The low levels of HeH₁₂¹³⁺ as a centred hexagonal prism

Nucleus 1 (charge 2) is at (0,0,0); nuclei 2–7 (charge 1) are at height z = 2, 2 from the z axis, at azimuths 0°, 60°, …, 300°; nuclei 8–13 (charge 1) are at height z = −2, 2 from the z axis, at azimuths 0°, 60°, …, 300°. They are held fixed. An electron in ℝ³, at distances r₁, …, r₁₃ from them, has H = −½Δ − 2/r₁ − 1/r₂ − … − 1/r₁₃ in atomic units. Which levels lie below −4.205, and in what order?

Bounds are rounded outwards (lower ones down, upper ones up). Gaps come from the printed bounds.

The point group D₆h makes the sites within {2–13} equivalent. Its 12 symmetry sectors are named here by a function that belongs to each, about the centroid, (s) being the invariant one and φ the azimuth; (x,y), (xy), (xz) and (xyz) are 2-fold. The second level of (s) is called 2(s). One s orbital on each of the 13 sites spans 2×(s), (x,y), (z), (xy), (xz), (xyz), (cos 3φ) and (z cos 3φ), and the 39 p orbitals span 2×(s), 4×(x,y), 3×(z), 3×(xy), 3×(xz), 3×(xyz), 2×(cos 3φ), (sin 3φ), 2×(z cos 3φ), (z sin 3φ), (sin 6φ) and (z sin 6φ).

The table gives the distances Rᵢⱼ and, from their unrounded values, the potential of the other charges Zⱼ and ⟨H⟩ (rounded up) in each nucleus's own 1s orbital.
site | to 1 | to 2–13 | Σ Zⱼ/Rᵢⱼ | 1s energy
1 | – | 2.83 (×12) | 4.24 | −6.24
2 | 2.83 | 2 (×2), 3.46 (×2), 4 (×2), 4.47 (×2), 5.29 (×2), 5.66 | 3.79 | −4.21

By Birman–Schwinger, the levels below −(2.9)²/2 are as many as the eigenvalues above 2.9 of Σ ZᵢPᵢₙ/n, where Zᵢ is site i's charge and Pᵢₙ projects on its shell n of Sturmians (hydrogen orbitals with exponent 2.9) in the inner product of −½Δ + 4.205. Past shell N, replacing 1/n by 0 can only lower that count, and by 1/(N+1) only raise it. The larger count is finite once 14/(N+1) < 2.9, from N = 4 on. Interval arithmetic gives these numbers of levels in each sector, and of states in all:
N | (s) | (x,y) | (z) | (xz) | others | states | time
2 | ≥0 | ≥0 | ≥0 | ≥0 | ≥0 | ≥0 | 8 ms
3 | ≥0 | ≥0 | ≥0 | ≥0 | ≥0 | ≥0 | 9 ms
4 | 0–14 | 0–15 | 0–12 | 0–14 | 0–55 | 0–166 | 40 ms
6 | 1–3 | 0–2 | 0–2 | 0–1 | 0–4 | 1–17 | 70 ms
8 | 2 | 1 | 1 | 0–1 | 0 | 5–7 | 0.2 s
12 | 2 | 1 | 1 | 1 | 0 | 7 | 1.6 s
So exactly 7 states, not counting spin, lie below −4.205.

Moving the exponent from 2.9 until a count changes encloses each level E.
level | N=4 (80 ms) | N=8 (0.2 s) | N=13 (1.8 s) | functions | last gap/(−E)
1(s) | [−9.69, −3.77] | [−6.51, −5.98] | [−6.30, −6.18] | 521 | 2%
2(s) | [−6.62, −2.62] | [−4.86, −4.40] | [−4.758, −4.710] | 521 | 1%
1(x,y) | [−6.58, −2.73] | [−4.70, −4.51] | [−4.660, −4.647] | 895 | 0.3%
1(z) | [−6.62, −3.06] | [−4.93, −4.73] | [−4.894, −4.883] | 509 | 0.2%
1(xz) | [−6.58, −2.38] | [−4.48, −4.03] | [−4.404, −4.377] | 881 | 0.6%
Of 9 pairs of levels in different sectors, these columns order 0, 6 and 9. N = 13 proves 1(s) < 1(z) < 2(s) < 1(x,y) < 1(xz). For the ground level, the first table's −6.24 is a better ceiling.

The first excitation, to 1(z), costs between 1.34 and 1.42.

With all lengths times 0.5, N = 13 gives 1(s) in [−10.474, −10.452], 1(z) in [−8.6200, −8.6128], 2(s) in [−7.608, −7.576], 1(x,y) in [−8.0145, −8.0076] and 1(xz) in [−7.121, −7.106]. So on the way 2(s) crosses 1(x,y).